Branching on symmetry in a 2-RDM bound: 7 electrons in 7 orbitals of the cyclohexadienyl radical with its C4–H10 bond stretched to 2.30 Å

The cyclohexadienyl radical (C₆H₇, SMILES C1=C[CH]C=CC1, with its heavy atoms numbered from the left), with its C4–H10 bond stretched from 1.08 to 2.30 Å. Bond lengths in Å: C3–C4 1.40; C4–C5 1.36. We keep 7 electrons in 7 localized ROHF/6-31G orbitals of the doublet, and freeze the other 36. Filled in the mean field: 1 = σ(C3–C4), 2 = σ(C4–H10), 3 = π(C4–C5). Half filled: 4 = p(C1) − p(C3) + p(C5). Empty: 5 = π*(C4–C5), 6 = σ*(C4–H10), 7 = σ*(C3–C4).

H = Σ h_pq E_pq + ½ Σ (pq|rs)(E_pq E_rs − δ_qr E_ps), where E_pq = a_p†a_q + b_p†b_q, and a and b annihilate up and down electrons. Our bounds are for this finite model, defined by these rounded integrals, with h_pq = h_qp, (pq|rs) = (qp|rs) = (rs|pq) and all others zero. Repulsion integrals under 15 were replaced by their mean field. All energies are in millihartree.
h11 = −3345, h22 = −2152, h33 = −2462, h44 = −1889, h55 = −2148, h66 = −2210, h77 = −2181, h12 = −33, h16 = −21, h17 = 172, h26 = −496, h27 = 70, h34 = 102, h35 = −371, h45 = −60, h67 = 51
(11|11) = 732, (11|22) = 312, (11|33) = 414, (11|44) = 363, (11|55) = 428, (11|66) = 381, (11|77) = 668, (22|22) = 436, (22|33) = 281, (22|44) = 194, (22|55) = 291, (22|66) = 444, (22|77) = 307, (33|33) = 420, (33|44) = 292, (33|55) = 433, (33|66) = 331, (33|77) = 405, (44|44) = 339, (44|55) = 301, (44|66) = 218, (44|77) = 369, (55|55) = 466, (55|66) = 350, (55|77) = 428, (66|66) = 494, (66|77) = 378, (77|77) = 662
(12|12) = 16, (13|13) = 35, (14|14) = 21, (15|15) = 23, (16|16) = 24, (17|17) = 150, (26|26) = 169, (34|34) = 56, (35|35) = 112, (37|37) = 17, (45|45) = 58, (47|47) = 17, (56|56) = 16, (57|57) = 27, (67|67) = 23
(11|12) = −16, (11|16) = −23, (11|26) = 134, (11|27) = −37, (11|34) = −61, (11|35) = 101, (11|45) = 48, (22|12) = 20, (22|16) = 22, (22|17) = −52, (22|26) = −16, (22|35) = 68, (33|17) = −56, (33|26) = 105, (33|34) = 33, (33|35) = 43, (33|45) = −31, (33|67) = 19, (44|17) = 51, (44|26) = 53, (44|27) = −17, (44|34) = −34, (44|35) = −15, (44|45) = 34, (55|17) = −65, (55|26) = 117, (55|34) = 37, (55|35) = 41, (55|45) = −36, (55|67) = 18, (66|12) = 19, (66|16) = 19, (66|17) = −80, (66|26) = 28, (66|35) = 92, (77|12) = −16, (77|16) = −20, (77|26) = 132, (77|27) = −32, (77|34) = −58, (77|35) = 92, (77|45) = 56
(12|16) = 19, (12|17) = −20, (13|14) = −20, (13|15) = 21, (13|57) = −28, (14|47) = 17, (14|57) = 15, (15|37) = −18, (15|57) = −19, (16|67) = −18, (17|26) = −43, (17|34) = −36, (17|35) = −59, (17|45) = 39, (26|35) = 47, (34|35) = −26, (34|45) = −54, (35|45) = 28

We want a narrow window on the energy E of the lowest doublet. Does symmetry help more than further positivity conditions? The variational 2-RDM (two-electron reduced density matrix) lower bound, or bootstrap, is a semidefinite program. Its unknowns are the one- and two-body moments (expectation values), and it minimizes ⟨H⟩ under conditions that the true state meets. The moments that it finds, the minimizer, need not be those of any state. They can be taken real, and averaged over spin rotations and the changes of orbitals' signs that leave H unchanged. For an open shell, averaging over rotations makes the program smaller but the bound weaker. We start with the sum rules ⟨N⟩ = 7, ⟨E_pq N⟩ = 7⟨E_pq⟩ and ⟨S²⟩ = ¾, and with ⟨O†O⟩ ≥ 0 for every O that removes two electrons (the P condition), adds two (Q) or moves one (G). Our plan from the start is to branch on a symmetry. In the first step we compare that with some cheap conditions, and then we set a target for the gap. At each later step we try further conditions, going on to larger ones, up to a limit, if none gains much. We shortlist them by their results, and from that list keep the cheapest that meets the target, or else the cheapest that gains at least three quarters as much as the best.

For orbital 1, say, α1 = a1†a1, β1 = b1†b1, α1′ = 1 − α1, n1 = E11, m1 = 2 − n1, q1 = n1 − 1, S1 is its spin, and z1, s1 and d1 project on zero, single and double occupation. A configuration lists the number of electrons in each orbital. The upper bound comes from a trial state, here the lowest doublet eigenvector, at −10784.895. Its main configurations, with their weights rounded down, are 2221000 83.2%, 2021020 9.3%, 2211100 2.8%, 2201200 1.5%, 2011120 0.35%, 0221002 0.31%. Numbers are computed in floating point unless they are called proved. Proved bounds are rounded outwards. Unproved energies and gains can be off by 1 in their last digit, as we round them so that they add up. Working uses the printed numbers, an expectation value given without working uses the unrounded moments, and a 0 may be a small number rounded.

Step 1. P, Q and G give −10799.269, which leaves a gap of 14.374. We show a few of the moments, rounded, in units of 10⁻³. We mostly pick ones that differ a lot from the trial state's, or that a test below depends on.
moment | meaning | trial state | minimizer
s4 | orbital 4 singly occupied | 989 | 968
m3n5 | holes in π(C4–C5) times electrons in π*(C4–C5) | 115 | 150
S2·S4 | spin correlation of σ(C4–H10) and orbital 4 | 0 | 46
S3·S4 | spin correlation of π(C4–C5) and orbital 4 | −18 | −35
S4·S5 | spin correlation of orbital 4 and π*(C4–C5) | −13 | −28
E53 | an electron from π(C4–C5) to π*(C4–C5) | −24 | −25
E62E53 | electrons from σ(C4–H10) to σ*(C4–H10) and from π(C4–C5) to π*(C4–C5) | −96 | −162
Against the trial state, the minimizer changes the terms of H that move no electrons by +18.05. Among the others, it saves most on moving two electrons from σ(C4–H10) and π(C4–C5) to π*(C4–C5) and σ*(C4–H10) (−6.19), then an electron from π(C4–C5) to π*(C4–C5) (−5.77), then a pair from σ(C3–C4) to σ*(C3–C4) (−3.19).

To find the numbered tests, we scan thousands of simple inequalities at the minimizer, and pick a few that it breaks, favouring short ones with a large estimated gain.

(1) An odd number of electrons in π(C4–C5), orbital 4 and π*(C4–C5) leaves a net spin. With Y = m3 − q4 − n5 and T = S3 + S4 + S5, Y + 2Tz is odd, so its square is at least 1, and averaging over rotations gives 3Y² + 4T² ≥ 3.
⟨Y²⟩ = ⟨1 + m3 + n5 + 2 z3 − s4 + 2 d5 − 2 m3q4 − 2 m3n5 + 2 q4n5⟩ = 1000 + 92 + 86 + 2(39) − 968 + 2(35) − 2(22) − 2(150) + 2(−7) = 0
⟨T²⟩ = ⟨¾ s3 + ¾ s4 + ¾ s5 + 2 S3·S4 + 2 S3·S5 + 2 S4·S5⟩ = ¾(15) + ¾(968) + ¾(15) + 2(−35) + 2(1) + 2(−28) = 624.5
⟨3Y² + 4T² − 3⟩ = 3(0) + 4(624.5) − 3000 = −502, which is impossible. The trial state gives 11.1.

Erdahl's T1 condition is ⟨O†O + OO†⟩ ≥ 0 for any sum O of products of three annihilators. The three-body terms cancel. T2 is like T1, but for products of a creator followed by two annihilators. Braces limit O to some orbitals. Three sets in braces give the orbitals for each of O's three factors. Doublet or quartet limits O to that spin. We can ask that a few orbitals have a positive reduced density matrix, with only the electron numbers and spins that the other orbitals can complete. Its higher moments are new unknowns, shared with any other condition on those orbitals.
A condition's cost is its number of Lagrange multipliers: one for an equation or inequality, and r(r + 1)/2 for each spin block with r rows, which makes 3724 for P, Q and G. Its least eigenvalue is that of its matrix at the current minimizer, in the moments' units, with a row for each distinct product of operators. Its gain is the rise in the bound when we add it and solve again. A density matrix has a row for each allowed state. Higher moments are chosen to make the least eigenvalue as large as possible, even where kept conditions share them.
To search for good orbitals for a type of condition, we estimate the gains of many choices, solve with up to three of the most promising, and list the best. Other candidates may just take the orbitals of a numbered test. In all we solve with 8 conditions, and list 4.
condition | cost | least eigenvalue | gain
(1) alone | 1 | – | 2.686
quartet T2 on {3,4,5} | 45 | −28 | 3.573
density matrix of {3,4,5} | 105 | −1.8 | 5.158
T1 on {1,3,4}{3,4,5}{3,5,7} | 520 | −21 | 5.893

Now consider symmetry. Every term of H changes the number of electrons in {3,4,5} by an even amount, so an eigenstate can be taken to have a definite parity there, which is that of the number of singly occupied orbitals.
{3,4,5} is odd in the trial state, which requires four inequalities. The minimizer does worst on −1 + s3 + s4 + s5 ≥ 0, with ⟨−1 + s3 + s4 + s5⟩ = −1000 + 15 + 968 + 15 = −2, which shows that it mixes in the other parity.

We can add the density matrix of such a set with both parities, or branch: solve once with only its even states and once with only its odd ones, and take the lower of the two bounds.
orbitals | both parities | even | odd | gain
{3,4,5} | −10794.111 | −10660.545 | −10793.964 | 5.305
As planned, we branch on {3,4,5}, which gains less than the best of the conditions above, even though we put a low cap on their cost. The density matrix with both parities already gives 5.158 of that gain. Adding all of T1 instead would gain 10.784 at a cost of 6958. The even branch is already above the trial state, so only the odd one needs more work, and its gap is 9.069. We set a target of 1. From now on, a density matrix keeps only the states that can occur in that branch.

Step 2. The unit is now 10⁻⁴.
moment | meaning | trial state | minimizer
z1 | σ(C3–C4) empty | 41 | 80
S2·S4 | spin correlation of σ(C4–H10) and orbital 4 | −2 | 236
S4·S6 | spin correlation of orbital 4 and σ*(C4–H10) | 1 | −182
E31E75 | electrons from σ(C3–C4) to π(C4–C5) and from π*(C4–C5) to σ*(C3–C4) | 233 | 418
E52E63 | electrons from σ(C4–H10) to π*(C4–C5) and from π(C4–C5) to σ*(C4–H10) | 524 | 1038

The negative eigenvalues of the whole T1 matrix, over spin orbitals, add up to −3004 in those units, with most weight on products of the orbitals 246 (18%), 167 (7%), 244 (6%) and 137 (5%). Those of T2 add up to −12234, led by 2†24 (6%), 4†26 (4%), 6†46 (4%) and 2†17 (3%).

(2) This tests the amplitude for moving two electrons from σ(C3–C4) and π*(C4–C5) to π(C4–C5) and σ*(C3–C4) with the T2 operators u = b1†a1a7 and v = b3†a1a5, writing (u,v) for ⟨u†v + vu†⟩.
(u,u) = ⟨α1β1′α7 + α1′β1α7′⟩ = ⟨½ m1 − z1 + ⅔ S1·S7⟩ = ½(206) − 80 + ⅔(−30) = 3
(v,v) = ⟨α1β3′α5 + α1′β3α5′⟩ = ⟨½ m1 − ¼ m1m3 − ¼ m1n5 + ¼ m3n5 + ⅓ S1·S3 + ⅓ S1·S5 + ⅓ S3·S5⟩ = ½(206) − ¼(176) − ¼(194) + ¼(1274) + ⅓(−53) + ⅓(12) + ⅓(39) ≈ 328
(u,v) = ⟨−a7†b3†b1a5⟩ = ⟨−⅓ E31E75 − ⅙ E71E35⟩ = −⅓(418) − ⅙(−188) = −108
For O = 4u + v, (O,O) = 16(3) + 328 + 8(−108) = −488, which is impossible. The trial state gives 130.

(3) W = 3 S1·S7 + 2 S1·S3 vanishes unless σ(C3–C4) has an unpaired electron. If only orbital 7 has one too, W ≥ −9/4, and if only 3 has, W ≥ −3/2. If both have, W is 5/4 in the quartet and −5/4 ± ½√7 in the doublets. So, rounding down, W ≥ −(21/8) s1.
⟨(21/8) s1 + 3 S1·S7 + 2 S1·S3⟩ = (21/8)(46) + 3(−30) + 2(−53) ≈ −75, which is impossible. The trial state gives 42.

T2′ extends T2 by letting each of its two squares add its own single annihilators, on any of the same orbitals, to O. A triangle inequality says that the probabilities of an occupation pattern on three spin orbitals and of its opposite have a nonnegative sum.
We solve with 29 conditions, and list 12. From a long list like this one we also drop some at random, but never the best of all.
condition | cost | least eigenvalue | gain
(2) with any coefficients | 3 | −29 | 0.758
T2 on {1,3}†{1}{5,7} | 46 | −29 | 0.793
T2′ on {1,3} | 81 | −12 | 0.051
density matrix of {1,3,7} | 105 | −1.3 | 0.362
quartet T1 on {1,3,4,5,6,7} | 210 | −34 | 1.116
quartet T2 on {1,3,5,7} | 300 | −31 | 1.339
T2 on {1,7}†{1,7}{3,4,5} | 378 | −48 | 1.495
T1 on {1,3,4}{3,4,5}{3,5,7} | 520 | −29 | 1.325
T2′ on {1,2,6} | 606 | −41 | 0.585
all triangle inequalities | 728 | −132 | 0.228
T1 on {1,3,4,5,7} | 875 | −41 | 2.489
quartet T2 on {1,2,3,6,7}†{1,5,6,7}{2,5,6,7} | 1275 | −57 | 1.956
We keep T1 on {1,3,4,5,7}, and the gap falls to 6.580.

Step 3.
moment | meaning | trial state | minimizer
m1n6 | holes in σ(C3–C4) times electrons in σ*(C4–H10) | 44 | 250
m1n7 | holes in σ(C3–C4) times electrons in σ*(C3–C4) | 220 | 302
S2·S4 | spin correlation of σ(C4–H10) and orbital 4 | −2 | 204
S4·S6 | spin correlation of orbital 4 and σ*(C4–H10) | 1 | −172
E62E53 | electrons from σ(C4–H10) to σ*(C4–H10) and from π(C4–C5) to π*(C4–C5) | −961 | −1366

The negative eigenvalues of T1 add up to −2395, led by 246 (19%), 167 (10%), 256 (8%) and 244 (8%). Those of T2 add up to −9148, led by 2†24 (6%), 4†26 (5%), 6†46 (4%) and 2†17 (4%).

(4) This tests a diagonal element of T1 on σ(C3–C4), σ*(C4–H10) and σ*(C3–C4), with u = a1a6a7.
(u,u) = ⟨α1α6α7 + α1′α6′α7′⟩ = ⟨½ m1 − ¼ m1n6 − ¼ m1n7 + ¼ n6n7 + ⅓ S1·S6 + ⅓ S1·S7 + ⅓ S6·S7⟩ = ½(194) − ¼(250) − ¼(302) + ¼(112) + ⅓(−12) + ⅓(−30) + ⅓(−20) ≈ −34, which is impossible. The trial state gives 6.6.

We solve with 22 conditions, and list 10.
condition | cost | least eigenvalue | gain
density matrix of {1,6,7} | 105 | −2.3 | 0.594
quartet T1 on {1,3,4,5,6,7} | 210 | −36 | 0.520
density matrix of {1,2,6,7} | 483 | −3.5 | 1.826
T2′ on {1,6,7} | 606 | −7.0 | 0.356
quartet T1 | 630 | −37 | 0.694
T2 on {3,5,7}†{6,7}{1,3,5} | 837 | −18 | 0.645
quartet T2 on {1,2,3,6,7}†{1,5,6,7}{2,5,6,7} | 1275 | −50 | 1.050
quartet T2 on {1,2,5,6,7} | 1275 | −50 | 1.040
T2 on {1,2,6,7} | 2380 | −65 | 1.060
T1 on {1,2,3,5,6,7} | 2695 | −100 | 2.297
We keep the density matrix of {1,2,6,7}, and the gap falls to 4.754.

Step 4.
moment | meaning | trial state | minimizer
z1 | σ(C3–C4) empty | 41 | 57
m2m3 | holes in σ(C4–H10) times holes in π(C4–C5) | 211 | 707
m3n6 | holes in π(C4–C5) times electrons in σ*(C4–H10) | 211 | 713
S5·S6 | spin correlation of π*(C4–C5) and σ*(C4–H10) | 1 | 81
E62E53 | electrons from σ(C4–H10) to σ*(C4–H10) and from π(C4–C5) to π*(C4–C5) | −961 | −1332
Against the trial state, the minimizer changes the terms of H that move no electrons by +7.01. Among the others, it saves most on moving two electrons from σ(C4–H10) and π(C4–C5) to π*(C4–C5) and σ*(C4–H10) (−3.48), then an electron from σ*(C4–H10) to σ*(C3–C4) (−1.63), then two electrons from σ(C3–C4) and π(C4–C5) to π*(C4–C5) and σ*(C3–C4) (−1.31).

The negative eigenvalues of T1 add up to −1794, led by 256 (12%), 244 (10%), 246 (10%) and 356 (8%). Those of T2 add up to −7758, led by 6†26 (5%), 3†26 (4%), 2†26 (4%) and 6†56 (4%).

(5) Let T = S1 + S7, the spin of σ(C3–C4) and σ*(C3–C4), and R = S − T. They must couple to spin ½, so T·S = ½(S² + T² − R²) is 0 if T² = 0, and otherwise has these ranges: T² = ¾, −¼ to ¾; T² = 2, −½ to 1. So T² + 3 T·S ≥ 0.
⟨T²⟩ = ⟨¾ s1 + ¾ s7 + 2 S1·S7⟩ = ¾(55) + ¾(78) + 2(−33) ≈ 34
⟨T·R⟩ = ⟨S1·S2 + S1·S3 + S1·S4 + S1·S5 + S1·S6 + S2·S7 + S3·S7 + S4·S7 + S5·S7 + S6·S7⟩ = −1 + (−31) + (−12) + 1 + (−7) + (−6) + 3 + (−2) + (−27) + (−19) = −101
With T·S = T² + T·R, ⟨T² + 3 T·S⟩ = ⟨4 T² + 3 T·R⟩ = 4(34) + 3(−101) = −167, which is impossible. The trial state gives 61. Mixing in 167/228 ≈ 73% of the trial state would repair it, so alone it can close at most that much of the gap.

(6) The spin of π*(C4–C5) can couple to σ*(C4–H10) only while that holds one electron, and S5·S6 is −¾ in a singlet and ¼ in a triplet. So S5·S6 ≤ ¼ s6.
⟨¼ s6 − S5·S6⟩ = ¼(86) − 81 = −59.5, which is impossible. The trial state gives 16.1.

We solve with 16 conditions, and list 10.
condition | cost | least eigenvalue | gain
(5) alone | 1 | – | 0.421
density matrix of {5,6} | 15 | −30 | 0.149
(6) for every choice of orbitals | 42 | – | 0.153
quartet T2 on {1,3,5,6,7} | 1275 | −18 | 0.719
T2 on {1,5,7}†{1,2,3}{2,6,7} | 1626 | −61 | 0.803
density matrices of {1,3,5,7} and {3,5,6,7} | 1858 | −2.3 | 1.751
T1 on {1,2,3,5,6,7} | 2695 | −104 | 0.887
T2′ on {1,3,5,7} | 2928 | −16 | 0.462
all of T1 | 6958 | −117 | 1.778
T2 on {1,3,4,5,7}†{1,3,4,5}{3,4,5,7} | 7945 | −17 | 0.978
We keep the density matrices of {1,3,5,7} and {3,5,6,7}, and the gap falls to 3.003.

Step 5.
moment | meaning | trial state | minimizer
d6 | σ*(C4–H10) doubly occupied | 1011 | 1025
S2·S4 | spin correlation of σ(C4–H10) and orbital 4 | −2 | −124
S4·S6 | spin correlation of orbital 4 and σ*(C4–H10) | 1 | 119
E51E73 | electrons from σ(C3–C4) to π*(C4–C5) and from π(C4–C5) to σ*(C3–C4) | 68 | 178
E62E53 | electrons from σ(C4–H10) to σ*(C4–H10) and from π(C4–C5) to π*(C4–C5) | −961 | −1269

The negative eigenvalues of T1 add up to −1192, led by 246 (26%), 236 (11%), 244 (10%) and 256 (7%). Those of T2 add up to −4630, led by 6†46 (8%), 4†26 (7%), 2†24 (6%) and 2†26 (4%).

(7) The spin of orbital 4 can couple to σ*(C4–H10) only while that holds one electron. So S4·S6 ≤ ¼ s6.
⟨¼ s6 − S4·S6⟩ = ¼(76) − 119 = −100, which is impossible. The trial state gives 16.1.

We solve with 10 conditions, and list 8.
condition | cost | least eigenvalue | gain
(7) alone | 1 | – | 0.010
density matrix of {4,6} | 15 | −50 | 0.010
quartet T1 | 630 | −25 | 0.059
T2′ on {3,4,5,6} | 2928 | −137 | 0.071
T2 on {1,2,3,4,6}†{2,4,6}{2,4,5,6,7} | 6600 | −152 | 0.400
all of T1 | 6958 | −142 | 0.506
T2 on {1,3,5,6,7}†{1,5,6,7}{1,2,3,4,6} | 19945 | −164 | 0.376
T2′ on {1,3,4,5,6,7} | 30201 | −170 | 0.867
We keep T2′ on {1,3,4,5,6,7}, and the gap falls to 2.136.

Step 6.
moment | meaning | trial state | minimizer
S2·S3 | spin correlation of σ(C4–H10) and π(C4–C5) | 1 | 21
S2·S4 | spin correlation of σ(C4–H10) and orbital 4 | −2 | −44
S4·S6 | spin correlation of orbital 4 and σ*(C4–H10) | 1 | 19
E61E72 | electrons from σ(C3–C4) to σ*(C4–H10) and from σ(C4–H10) to σ*(C3–C4) | −292 | −396
E62E53 | electrons from σ(C4–H10) to σ*(C4–H10) and from π(C4–C5) to π*(C4–C5) | −961 | −1243

The negative eigenvalues of T1 add up to −547, led by 246 (19%), 256 (14%), 147 (14%) and 236 (13%). Those of T2 add up to −2047, led by 2†24 (8%), 4†26 (7%), 2†23 (6%) and 3†26 (5%).

condition | cost | least eigenvalue | gain
quartet T1 | 630 | −15 | 0.019
T2′ on {2,3,5,6,7} | 10455 | −44 | 0.374
We keep T2′ on {2,3,5,6,7}, and the gap falls to 1.762.

We stop here, at our limit of six steps.

The bound falls short of the target. Without branching, the same additions and the density matrix of {3,4,5} with both parities would leave 1.792. For comparison, the odd branch would leave 3.365 with all of T1 at a cost of 6958, or 0.425 with all of T2′ at a cost of 74781.

For the member of the multiplet with Sz = S, which S₊ annihilates, instead of the average over rotations, P, Q and G alone would cost 10675 and leave an energy gap of 6.881.

For the conditions that we kept, the Lagrange multipliers write H as a constant plus terms with nonnegative expectation values (a sum-of-squares certificate, too long to print). Rounding them and the trial state, checking in exact arithmetic and rounding the result outwards proves that the even branch is at least −10660.546, and that −10786.658 ≤ E ≤ −10784.895.
Evaluating the certificate in the trial state shows where the remaining gap is, rounded so as to add up: 0.010 in P, 0.022 in Q, 0.629 in G, 0.036 in the density matrix of {3,4,5}, 0.041 in T1 on {1,3,4,5,7}, 0.094 in the density matrix of {1,2,6,7}, 0.080 in the density matrices of {1,3,5,7} and {3,5,6,7}, 0.507 in T2′ on {1,3,4,5,6,7} and 0.343 in T2′ on {2,3,5,6,7}.